Building Bazley's bound for ¹A₁, ³A₁ and ³E in HeH₅⁵⁺ (centred trigonal bipyramid, R = 2 bohr)

Two electrons move in the continuum around fixed nuclei: He and H(2) are the poles of a trigonal bipyramid and H(3), H(4) and H(5) its equator, all at a distance R from H(1) at its centre, where R = 2. In atomic units Ĥ = h₁ + h₂ + 1/r₁₂, with h = −∇²/2 − 1/r_H(1) − 2/r_He − 1/r_H(2) − 1/r_H(3) − 1/r_H(4) − 1/r_H(5). Energies omit the nuclear repulsion, 4·1/2 + 2/2 + 3·1/2.8284 + 3·2/2.8284 + 3·1/3.4641 + 2/4 ≈ 7.548. The point group is C3v, with H(1) at (0, 0, −0.29), He at (0, 0, 1.71), H(2) at (0, 0, −2.29) and H(3) at (2.00, 0, −0.29) and the others placed by symmetry. In each of the sectors ¹A₁ (totally symmetric), ³A₁ and ³E (transforming like x), the levels are E₀ ≤ E₁ ≤ …, with each multiplet counted once. Which configurations carry the lower bound on E₀?

Bounds are rounded outwards (lower ones down, upper ones up). Gaps and percentages come from the printed numbers.

The states of h below −1.25 are counted by the eigenvalues above 1 of its Birman–Schwinger kernel. Expanding that in 1710 Sturmians, with a bound on the rest, shows that eigenvalue number 23 is at most 0.972, so there are only 22: 9×a₁ + 6×e + a₂. Gaussian orbitals |i⟩ approximate those, and 2×e + 3×a₁ more, marked °, allow for correlation. Bounds on their residuals prove h ≥ Σ eᵢ|i⟩⟨i| − 1.25(1 − P), where P projects on all 29. These are the main ones used below, with their radius about the centre of charge, their mean inverse distance from each kind of centre (which shows where they sit) and their e:

orbital | √⟨r²⟩ | ⟨1/r_H(1)⟩ | ⟨1/r_He⟩ | ⟨1/r_H(2)⟩ | ⟨1/r_H(3)⟩ | e
1a₁ | 1.71 | 0.63 | 1.77 | 0.28 | 0.39 | −3.891
2a₁ | 1.51 | 1.10 | 0.73 | 0.50 | 0.49 | −3.276
1e | 2.02 | 0.59 | 0.43 | 0.37 | 0.58 | −2.638
3a₁ | 2.25 | 0.60 | 0.43 | 1.02 | 0.39 | −2.441
4a₁ | 2.3 | 0.72 | 0.40 | 0.35 | 0.55 | −2.230
2e | 2.4 | 0.46 | 0.55 | 0.31 | 0.43 | −2.002
3e | 2.5 | 0.48 | 0.37 | 0.39 | 0.42 | −1.873
5a₁ | 2.5 | 0.55 | 0.56 | 0.60 | 0.38 | −1.758
6a₁ | 3.2 | 0.37 | 0.61 | 0.25 | 0.32 | −1.726
4e | 3.4 | 0.41 | 0.33 | 0.30 | 0.34 | −1.523
10a₁° | 3.0 | 0.62 | 0.68 | 0.52 | 0.34 | −1.001
11a₁° | 3.1 | 0.41 | 1.15 | 0.29 | 0.43 | −0.885
12a₁° | 3.3 | 0.80 | 0.68 | 0.32 | 0.48 | −0.612

Without repulsion a configuration has its bare energy, the sum of its e. A state with an electron outside P is only known to lie above −3.891 − 1.25 = −5.141, a ceiling on every bound from these orbitals. Bazley's projection restores part of the repulsion: by Cauchy–Schwarz, 1/r₁₂ is at least the operator that is (Q r₁₂ Q)⁻¹ on a set Q of configurations and 0 elsewhere, so that replacement lowers every level. A bound is set either by an eigenvalue of the matrix inside Q or by something left outside. Q starts from the lowest configuration. Each later step adds the lowest one outside if that holds the bound down, and otherwise the one that gains most at that step. The first few give a certificate: with their bare energies D on a diagonal and a rounded matrix M ≥ Q r₁₂ Q, completing squares in D + M⁻¹ − x leaves as many negative ones as there are eigenvalues below x. That is done with the exact M⁻¹ and shown rounded, without terms under 0.0005, and rounding M and x can leave it a little below the table's row for the same configurations. The conclusions use each table's last row, and not these short certificates.

¹A₁ has 12·13/2 (a₁⊗a₁) + 8·9/2 (e⊗e) + 1·2/2 (a₂⊗a₂) = 115 configurations. From above, 128 correlated Gaussians give −6.9410, which leaves 0.8410 to recover from bare (1a₁)².

added to Q | its bare energy | bound set by | E₀ ≥ | recovered
(1a₁)² | −3.891 − 3.891 = −7.782 | 1a₁ 2a₁ | −7.167 | 73.1%
1a₁ 2a₁ | −3.891 − 3.276 = −7.167 | Q's matrix | −7.030 | 89.4%
(2a₁)² | −3.276 − 3.276 = −6.552 | Q's matrix | −7.022 | 90.4%
1a₁ 6a₁ | −3.891 − 1.726 = −5.617 | Q's matrix | −7.014 | 91.3%
1a₁ 4a₁ | −3.891 − 2.230 = −6.121 | Q's matrix | −7.008 | 92.0%
1a₁ 11a₁° | −3.891 − 0.885 = −4.776 | Q's matrix | −7.002 | 92.7%
1a₁ 12a₁° | −3.891 − 0.612 = −4.503 | Q's matrix | −7.000 | 93.0%
all 115 |  | Q's matrix | −6.973 | 96.2%

For the first three, with x = −7.023:

rows of M | rows of M⁻¹, to four decimals | diagonal of D + M⁻¹ − x
1.296  −0.423  0.235 | 0.8419  0.1722  −0.0775 | 0.0829
−0.423  1.941  −0.283 | 0.1722  0.5617  0.0616 | 0.4177
0.235  −0.283  1.924 | −0.0775  0.0616  0.5383 | 1.0093

The quadratic form is about 1.009(v₃ − 0.077v₁ + 0.061v₂)² + 0.414(v₂ + 0.427v₁)² + 0.0013v₁². Outside Q nothing is below 1a₁ 3a₁ at −6.332, so E₀ ≥ −7.023, against the table's −7.022.

³A₁ has 12·11/2 (a₁⊗a₁) + 8·7/2 (e⊗e) = 94 configurations. From above, 128 correlated Gaussians give −6.7166, which leaves 0.4504 to recover from bare 1a₁ 2a₁.

added to Q | its bare energy | bound set by | E₀ ≥ | recovered
1a₁ 2a₁ | −3.891 − 3.276 = −7.167 | Q's matrix | −6.753 | 91.9%
1a₁ 3a₁ | −3.891 − 2.441 = −6.332 | Q's matrix | −6.746 | 93.5%
2a₁ 5a₁ | −3.276 − 1.758 = −5.034 | Q's matrix | −6.743 | 94.1%
2a₁ 3a₁ | −3.276 − 2.441 = −5.717 | Q's matrix | −6.739 | 95.0%
1a₁ 4a₁ | −3.891 − 2.230 = −6.121 | Q's matrix | −6.737 | 95.5%
2a₁ 10a₁° | −3.276 − 1.001 = −4.277 | Q's matrix | −6.735 | 95.9%
2a₁ 6a₁ | −3.276 − 1.726 = −5.002 | Q's matrix | −6.732 | 96.6%
all 94 |  | Q's matrix | −6.724 | 98.4%

For the first three, with x = −6.744:

rows of M | rows of M⁻¹, to four decimals | diagonal of D + M⁻¹ − x
2.42  −0.47  −0.24 | 0.4301  0.0653  0.0421 | 0.0071
−0.47  3.23  −0.21 | 0.0653  0.3210  0.0299 | 0.7330
−0.24  −0.21  2.78 | 0.0421  0.0299  0.3656 | 2.0756

The quadratic form is about 2.076(v₃ + 0.020v₁ + 0.014v₂)² + 0.733(v₂ + 0.088v₁)² + 0.0005v₁². Outside Q nothing is below 1a₁ 4a₁ at −6.121, so E₀ ≥ −6.744, against the table's −6.743.

³E has 12·8 (a₁⊗e) + 8·7/2 (e⊗e) + 8·1 (e⊗a₂) = 132 configurations. From above, 128 correlated Gaussians give −6.1135, which leaves 0.4155 to recover from bare 1a₁ 1e.

added to Q | its bare energy | bound set by | E₀ ≥ | recovered
1a₁ 1e | −3.891 − 2.638 = −6.529 | Q's matrix | −6.146 | 92.2%
1a₁ 4e | −3.891 − 1.523 = −5.414 | Q's matrix | −6.141 | 93.4%
1a₁ 2e | −3.891 − 2.002 = −5.893 | Q's matrix | −6.138 | 94.1%
1e 4a₁ | −2.638 − 2.230 = −4.868 | Q's matrix | −6.135 | 94.8%
2a₁ 2e | −3.276 − 2.002 = −5.278 | Q's matrix | −6.133 | 95.3%
1e 2e | −2.638 − 2.002 = −4.640 | Q's matrix | −6.132 | 95.5%
2a₁ 3e | −3.276 − 1.873 = −5.149 | Q's matrix | −6.132 | 95.5%
all 132 |  | Q's matrix | −6.123 | 97.7%

For the first three, with x = −6.14:

rows of M | rows of M⁻¹, to four decimals | diagonal of D + M⁻¹ − x
2.62  −0.41  −0.37 | 0.3962  0.0425  0.0555 | 0.0072
−0.41  3.60  0.17 | 0.0425  0.2832  −0.0129 | 1.0092
−0.37  0.17  2.51 | 0.0555  −0.0129  0.4075 | 0.6545

The quadratic form is about 1.009(v₂ + 0.042v₁ − 0.013v₃)² + 0.654(v₃ + 0.086v₁)² + 0.0006v₁². Outside Q nothing is below 2a₁ 1e at −5.914, so E₀ ≥ −6.14, against the table's −6.138.

Taking out of the full Q every configuration with an orbital of one symmetry lowers the bounds by:

orbitals | ¹A₁ | ³A₁ | ³E
a₁ | 0.809 (to bare (1a₁)²) | 0.443 (to bare 1a₁ 2a₁) | 0.406 (to bare 1a₁ 1e)
e | 0.012 | 0.003 | 0.406 (to bare 1a₁ 1e)
a₂ | under 0.001 | unused | under 0.001

The full bounds took 53 s. In the vector that attains each (uncertified), the slack comes from the projected repulsion and from replacing h by e. Those two parts reach from the unrounded bound up to that vector's own true energy, and so need not add up to the gap to the Gaussians' upper bound. That gap is also given relative to the ionization energy (the ion's ground energy, from a separate trial function, less this level's upper bound: −3.890 + 6.941 = 3.051 for ¹A₁, −3.890 + 6.716 = 2.826 for ³A₁, −3.890 + 6.113 = 2.223 for ³E).

sector | leading weights | true − projected repulsion | ⟨h₁ + h₂⟩ − bare | gap
¹A₁ | (1a₁)² 0.787, 1a₁ 2a₁ 0.189, (2a₁)² 0.013 | 0.6947 − 0.6550 = 0.0397 | 0.0029 | 0.0320 (1.0%)
³A₁ | 1a₁ 2a₁ 0.985, 1a₁ 3a₁ 0.0093, 1a₁ 4a₁ 0.0015 | 0.4338 − 0.4279 = 0.0059 | 0.0022 | 0.0074 (0.26%)
³E | 1a₁ 1e 0.983, 1a₁ 2e 0.010, 1a₁ 4e 0.0021 | 0.3999 − 0.3924 = 0.0075 | 0.0030 | 0.0095 (0.43%)